A sum of squares for the transverse-field Ising model on a graph of six sites and eight bonds

Each site has a spin ½ with Pauli matrices X, Y, Z, and a string is a product of these. Enclose the lowest eigenvalue E₀ of
  (a) H = 3Z₁Z₂ + 3Z₂Z₃ − Z₂Z₄ − Z₂Z₅ − Z₂Z₆ + 3Z₄Z₅ + 3Z₄Z₆ + 3Z₅Z₆ − 2X₁ − 2X₂ − 2X₃ − 5X₄ − 5X₅ − 5X₆
  (b) H = −2Z₁Z₂ − 2Z₂Z₃ − 4Z₂Z₄ − 4Z₂Z₅ − 4Z₂Z₆ − 2Z₄Z₅ − 2Z₄Z₆ − 2Z₅Z₆ − 3X₁ − 2X₂ − 3X₃ − 4X₄ − 4X₅ − 4X₆

Bounds are rounded outwards (lower ones down, upper ones up). Unless stated otherwise, percentages come from the rounded numbers as printed.

(a) Giving each term its own lowest eigenvalue, E₀ ≥ −39. The aim is to write the energy as a constant plus squares A†A, whose means cannot be negative. H is unchanged by the site permutations (4 5 6), (1 3) and (4 5). Average the ground state over the group that these generate, and write ≃ between operators that then have equal means. Then H ≃ 6Z₁Z₂ − 3Z₂Z₄ + 9Z₄Z₅ − 4X₁ − 2X₂ − 15X₄. In A†A, two strings with real coefficients leave a cross term only if they commute, and a relative factor i reverses that. Take
  A₁ = 2 − 4X₂ + 3iZ₁Y₂ + iZ₂Y₃
    A₁†A₁ = 30 − 16X₂ + 24Z₁Z₂ − 8Y₂Y₃ ≃ 30 − 16X₂ + 24Z₁Z₂ − 8Y₁Y₂
  A₂ = 4Z₂ + 6Z₃ − iY₂ − 4iY₃
    A₂†A₂ = 69 + 48Z₂Z₃ − 8X₂ − 48X₃ + 8Y₂Y₃ ≃ 69 + 48Z₁Z₂ − 8X₂ − 48X₁ + 8Y₁Y₂
  A₃ = Z₂ − 2Z₄ − 2Z₅ − 8Z₆ + 7iY₆
    A₃†A₃ = 122 − 4Z₂Z₄ − 4Z₂Z₅ − 16Z₂Z₆ + 8Z₄Z₅ + 32Z₄Z₆ + 32Z₅Z₆ − 112X₆ ≃ 122 − 24Z₂Z₄ + 72Z₄Z₅ − 112X₄
Let W = 2A₁†A₁ + 2A₂†A₂ + 3A₃†A₃, and compare it with the energy term by term:
operator | coefficient in W | in 24H
Z₁Z₂ | 2·24 + 2·48 = 144 | 144
Z₂Z₄ | 3·(−24) = −72 | −72
Z₄Z₅ | 3·72 = 216 | 216
X₁ | 2·(−48) = −96 | −96
X₂ | 2·(−16) + 2·(−8) = −48 | −48
X₄ | 3·(−112) = −336 | −360
Y₁Y₂ | 2·(−8) + 2·8 = 0 | 0
1 | 2·30 + 2·69 + 3·122 = 564 | 0
So 24H ≃ W − 564 − 24X₄. As ⟨W⟩ ≥ 0 and no string's mean exceeds 1 in size, E₀ ≥ (−564 − 24)/24 = −49/2 = −24.5.

For an upper bound, take these blocks side by side (unnormalized, with Z = 1 on ↑):
  |↑↑↑⟩ + 2|↑↑↓⟩ + 5|↑↓↑⟩ + 2|↑↓↓⟩ + 2|↓↑↑⟩ + 5|↓↑↓⟩ + 2|↓↓↑⟩ + |↓↓↓⟩ on sites 1, 2 and 3, with ⟨X₁⟩ = ⟨X₃⟩ = 12/17, ⟨X₂⟩ = 9/17, ⟨Z₂⟩ = 0, ⟨Z₁Z₂⟩ = ⟨Z₂Z₃⟩ = −12/17
  3|↑↑↑⟩ + 5|↑↑↓⟩ + 5|↑↓↑⟩ + 5|↑↓↓⟩ + 5|↓↑↑⟩ + 5|↓↑↓⟩ + 5|↓↓↑⟩ + 3|↓↓↓⟩ on sites 4, 5 and 6, with ⟨X₄⟩ = ⟨X₅⟩ = ⟨X₆⟩ = 20/21, ⟨Z₄⟩ = ⟨Z₅⟩ = ⟨Z₆⟩ = 0, ⟨Z₄Z₅⟩ = ⟨Z₄Z₆⟩ = ⟨Z₅Z₆⟩ = −4/21
A term's mean is the product of its parts' means in the blocks. This gives ⟨H⟩ = 3·(−12/17) + 3·(−12/17) + 3·(−4/21) + 3·(−4/21) + 3·(−4/21) − 2·(12/17) − 2·(9/17) − 2·(12/17) − 5·(20/21) − 5·(20/21) − 5·(20/21) = −410/17 ≤ −24.1176.

Hence −24.5 ≤ E₀ ≤ −24.1176, a gap of 1.6% of the trial energy's depth below the spectrum's mean (at 0). Numerically (uncertified) E₀ ≈ −24.2562, so the lower bound has 64% of the slack. Of the unrounded lower bound's slack in the ground state, in shares rounded to add up, the squares in turn hold 33%, 13%, 34%, and the leftover terms 20%.

(b) Term by term, E₀ ≥ −42. Average as before. Then H ≃ −4Z₁Z₂ − 12Z₂Z₄ − 6Z₄Z₅ − 6X₁ − 2X₂ − 12X₄. Take
  A₁ = 4 − 2Z₁Z₂ − 3X₁
    A₁² = 29 − 16Z₁Z₂ − 24X₁
  A₂ = 5Z₂Z₅ − 5Z₅Z₆ + iZ₂Y₄ − iY₂Z₅ − iY₄Z₆ + 3iZ₅Y₆
    A₂†A₂ = 62 − 52Z₂Z₆ − 10X₂ − 30X₆ + 6Z₂Y₄Z₅Y₆ + 2Y₂Y₄Z₅Z₆ − 6Y₂Y₆ ≃ 62 − 52Z₂Z₄ − 10X₂ − 30X₄ + 6Z₂Y₄Y₅Z₆ + 2Y₂Y₄Z₅Z₆ − 6Y₂Y₄
  A₃ = 3X₂ − X₆ + 2iY₂Z₄ + 2iZ₂Y₄ + 4iZ₂Y₅ − 3iY₄Z₆ − 3iY₅Z₆
    A₃†A₃ = 52 − 6X₂X₆ − 12Z₂Z₄ + 12Y₂Y₄ + 24Y₂Y₅ + 6Y₄Y₆ + 6Y₅Y₆ + 8X₂X₄ − 12Y₂Z₄Y₅Z₆ + 34Y₄Y₅ − 36Z₂Z₆ − 36Z₂Y₄Y₅Z₆ ≃ 52 + 2X₂X₄ − 48Z₂Z₄ + 36Y₂Y₄ + 46Y₄Y₅ − 12Y₂Y₄Z₅Z₆ − 36Z₂Y₄Y₅Z₆
  A₄ = 2Z₄ − 2Z₅ − iY₄ + iY₅
    A₄†A₄ = 10 − 8Z₄Z₅ − 4X₄ − 4X₅ − 2Y₄Y₅ ≃ 10 − 8Z₄Z₅ − 8X₄ − 2Y₄Y₅
Let W = 15A₁² + 12A₂†A₂ + 2A₃†A₃ + 45A₄†A₄:
operator | in W | in 60H
Z₁Z₂ | 15·(−16) = −240 | −240
Z₂Z₄ | 12·(−52) + 2·(−48) = −720 | −720
Z₄Z₅ | 45·(−8) = −360 | −360
X₁ | 15·(−24) = −360 | −360
X₂ | 12·(−10) = −120 | −120
X₄ | 12·(−30) + 45·(−8) = −720 | −720
Z₂Y₄Y₅Z₆ | 12·6 + 2·(−36) = 0 | 0
Y₂Y₄Z₅Z₆ | 12·2 + 2·(−12) = 0 | 0
Y₂Y₄ | 12·(−6) + 2·36 = 0 | 0
X₂X₄ | 2·2 = 4 | 0
Y₄Y₅ | 2·46 + 45·(−2) = 2 | 0
1 | 15·29 + 12·62 + 2·52 + 45·10 = 1733 | 0
So 60H ≃ W − 1733 − 4X₂X₄ − 2Y₄Y₅. Thus E₀ ≥ (−1733 − 4 − 2)/60 = −1739/60 ≥ −28.9834.

For an upper bound, take these blocks side by side:
  |↑⟩ + 2|↓⟩ on site 1, with ⟨X₁⟩ = 4/5, ⟨Z₁⟩ = −3/5
  |↓⟩ on site 2, with ⟨X₂⟩ = 0, ⟨Z₂⟩ = −1
  |↑⟩ + 2|↓⟩ on site 3, with ⟨X₃⟩ = 4/5, ⟨Z₃⟩ = −3/5
  |↑⟩ + 4|↓⟩ on site 4, with ⟨X₄⟩ = 8/17, ⟨Z₄⟩ = −15/17
  |↑⟩ + 4|↓⟩ on site 5, with ⟨X₅⟩ = 8/17, ⟨Z₅⟩ = −15/17
  |↑⟩ + 4|↓⟩ on site 6, with ⟨X₆⟩ = 8/17, ⟨Z₆⟩ = −15/17
This gives ⟨H⟩ = −2·(−3/5)·(−1) − 2·(−1)·(−3/5) − 4·(−1)·(−15/17) − 4·(−1)·(−15/17) − 4·(−1)·(−15/17) − 2·(−15/17)·(−15/17) − 2·(−15/17)·(−15/17) − 2·(−15/17)·(−15/17) − 3·(4/5) − 3·(4/5) − 4·(8/17) − 4·(8/17) − 4·(8/17) ≤ −28.1065.

Hence −28.9834 ≤ E₀ ≤ −28.1065, a gap of 3.1% of the trial energy's depth below the spectrum's mean (at 0). Numerically E₀ ≈ −28.5208, so the lower bound has 53% of the slack. The squares hold 14%, 34%, 32%, 2%, and the leftover terms 18%.